Band minimum with Rashba spin–orbit coupling, in an oblique lattice with plane group p1

A spin-½ particle in the infinite plane has H = p² + p₁σy − p₂σx + V, where p₁ and p₂ are the components of −i∇ along ∇x and across it (on the side of ∇y), and

V = −0.6 C₁ − 0.4 C₂ + 0.4 C₃
C₁ = sin x
C₂ = cos y
C₃ = cos(x + y)

The coordinates are the phases bᵢ·r of the cell's reciprocal basis, so ∇² = ∂x² + 0.5∂x∂y + 1.25∂y², with energies in units of ħ²b₁²/2m. Reciprocal vectors G = (h, j) have integer entries, and |G|² = h² + 0.5hj + 1.25j². Bound its least energy E₁ over all Bloch vectors. Γ is the point k = 0.

Bounds are rounded outwards (lower ones down, upper ones up), and squared distances are rounded up. Percentages come from the printed numbers.

Term by term V ≥ −(0.6×1 + 0.4×1 + 0.4×1) = −1.4, and subdividing the cell proves V ≥ v = −1.22. First bound E₀, the least energy of p² + V, whose eigenfunction is positive and so fully symmetric.

function | t = p² | mean square
f₁ = 1 | 0 | 1
f₂ = sin x | 1 | 1/2
f₃ = cos y | 1.25 | 1/2
f₄ = sin y | 1.25 | 1/2
f₅ = sin(x − y) | 1.75 | 1/2
f₆ = cos(x + y) | 2.75 | 1/2
f₇ = sin(x + y) | 2.75 | 1/2
f₈ = cos 2x | 4 | 1/2
f₉ = sin(2x + y) | 6.25 | 1/2

C₁f₁ = f₂
C₂f₁ = f₃
C₃f₁ = f₆
Vf₁ = −0.6 f₂ − 0.4 f₃ + 0.4 f₆
C₁f₂ = (1/2) f₁ − (1/2) f₈
C₂f₂ = (1/2) f₅ + (1/2) f₇
C₃f₂ = −(1/2) f₄ + (1/2) f₉
Vf₂ = −0.3 f₁ − 0.2 f₄ − 0.2 f₅ − 0.2 f₇ + 0.3 f₈ + 0.2 f₉

Orthogonal to f₁ and f₂, p² + V ≥ t + v ≥ 1 − 1.22 = −0.22. So E = −0.386 is a lower bound if the Schur complement of p² + V − E on f₁ and f₂ is nonnegative. Each other function lowers that by at most the product of its couplings over t + v − E, which leaves [[a, b], [b, c]], with
a = 0.386 − 0.08/0.416 − 0.08/1.916 ≥ 0.1519
c = 0.693 − 0.02/0.416 − 0.02/0.916 − 0.02/1.916 − 0.045/3.166 − 0.02/5.416 ≥ 0.5947
b = −0.3
As a > 0 and ac ≥ b², E₀ ≥ −0.386. From above, f₁ + u f₂ has energy (−0.6 u + 0.5 u²)/(1 + 0.5 u²), and u = 0.52 gives E₀ ≤ −0.155. More functions give −0.2539 ≤ E₀ ≤ −0.2538.

Without V the least energy is min [p² − |p|] = −0.25, so E₁ ≥ −1.470. Multiplying the minimizing spinor plane wave by that eigenfunction gives E₁ ≤ E₀ − 0.25 ≤ −0.503. Completing squares, H = (p₁ + 0.5σy)² + (p₂ − 0.5σx)² − 0.5 + V. A gauge field, even a matrix one, can't bring the kinetic energy below that of the spinor's modulus, so this diamagnetic inequality gives E₁ ≥ E₀ − 0.5 ≥ −0.754. Or give a share s of p² to the spin terms and the rest to V, and add the two parts' least energies. These rows include the best of s = 0.1, 0.2, …, 0.9:

s | spin part ≥ | lattice part ≥ | E₁ ≥
0.4 | −0.625 | −0.382 | −1.007
0.6 | −0.417 | −0.497 | −0.914
0.8 | −0.313 | −0.682 | −0.995

The equal energies at ±k (time reversal) leave 1/2 of the zone, a polygon with corners (5/38, −10/19), (−5/38, 10/19), (23/38, −8/19), (15/38, 8/19) and (15/38, −11/19). Keep 82 spinor waves, and use H ≥ p² − |p| − 1.22 on the rest, with |p| ≥ |G| − max |k|, in a Schur complement at energy 0.5, to get a lower matrix. Cut the domain into cells, and let μ be the lower matrix's least eigenvalue at k, which is at most the lowest band there. For any point c, μ − |k − c|² is concave in k, so its least value at the corners bounds the whole cell. With rounded entries, eight triangles give E₁ ≥ −0.695:

corners | μ there | c | squared distance to c | least difference
(0, 0), (−5/38, 10/19), (15/76, 4/19) | −0.518, −0.609, −0.595 | (−0.04, 0.34) | 0.140, 0.044, 0.062 | −0.658
(5/38, −10/19), (0, 0), (5/19, −1/19) | −0.609, −0.518, −0.557 | (0.19, −0.33) | 0.058, 0.141, 0.112 | −0.669
(5/38, −10/19), (23/38, −8/19), (5/19, −1/19) | −0.609, −0.626, −0.557 | (0.34, −0.39) | 0.081, 0.068, 0.136 | −0.694
(5/38, −10/19), (23/38, −8/19), (15/38, −11/19) | −0.609, −0.626, −0.626 | (0.38, −0.47) | 0.073, 0.060, 0.015 | −0.686
(15/76, 4/19), (−5/38, 10/19), (15/38, 8/19) | −0.595, −0.609, −0.626 | (0.15, 0.47) | 0.081, 0.076, 0.057 | −0.685
(5/19, −1/19), (0, 0), (15/38, 8/19) | −0.557, −0.518, −0.626 | (0.24, 0.26) | 0.120, 0.174, 0.069 | −0.695
(5/19, −1/19), (1/2, 0), (15/38, 8/19) | −0.557, −0.566, −0.626 | (0.34, 0.23) | 0.117, 0.074, 0.054 | −0.680
(5/19, −1/19), (23/38, −8/19), (1/2, 0) | −0.557, −0.626, −0.566 | (0.52, −0.27) | 0.098, 0.030, 0.089 | −0.656

Ritz's value at about (0.572, −0.366), found by the bisection below, gives E₁ ≤ −0.627217. The slack is the distance to the best upper bound, as a share of E₀ − E₁ ≈ 0.373. Now bisect the worst cell repeatedly, each half keeping its parent's bound if that is better. Here the corner values and distances aren't rounded.

method | E₁ ≥ | slack | time
diamagnetic | −0.754 | 34% | –
sharing, s = 0.6 | −0.914 | 77% | –
three triangles | −0.960 | 89% | 19 ms
eight triangles | −0.693 | 18% | 71 ms
30 triangles | −0.638 | 2.9% | 0.3 s
120 triangles | −0.627258 | 0.011% | 1.3 s

So −0.627258 ≤ E₁ ≤ −0.627217. At Γ the band is at least −0.518, so the minimum isn't there. The spin terms gain between 1.49 and 1.50 times what they do without V. At other couplings:

spin–orbit terms times | E₀ − E₁ | without V | a near-best k
0.5 | [0.091, 0.092] | 0.063 | (0.17, −0.21)
1 | [0.373, 0.374] | 0.250 | (0.57, −0.37)
1.5 | [0.773, 0.774] | 0.563 | (0.35, −0.40)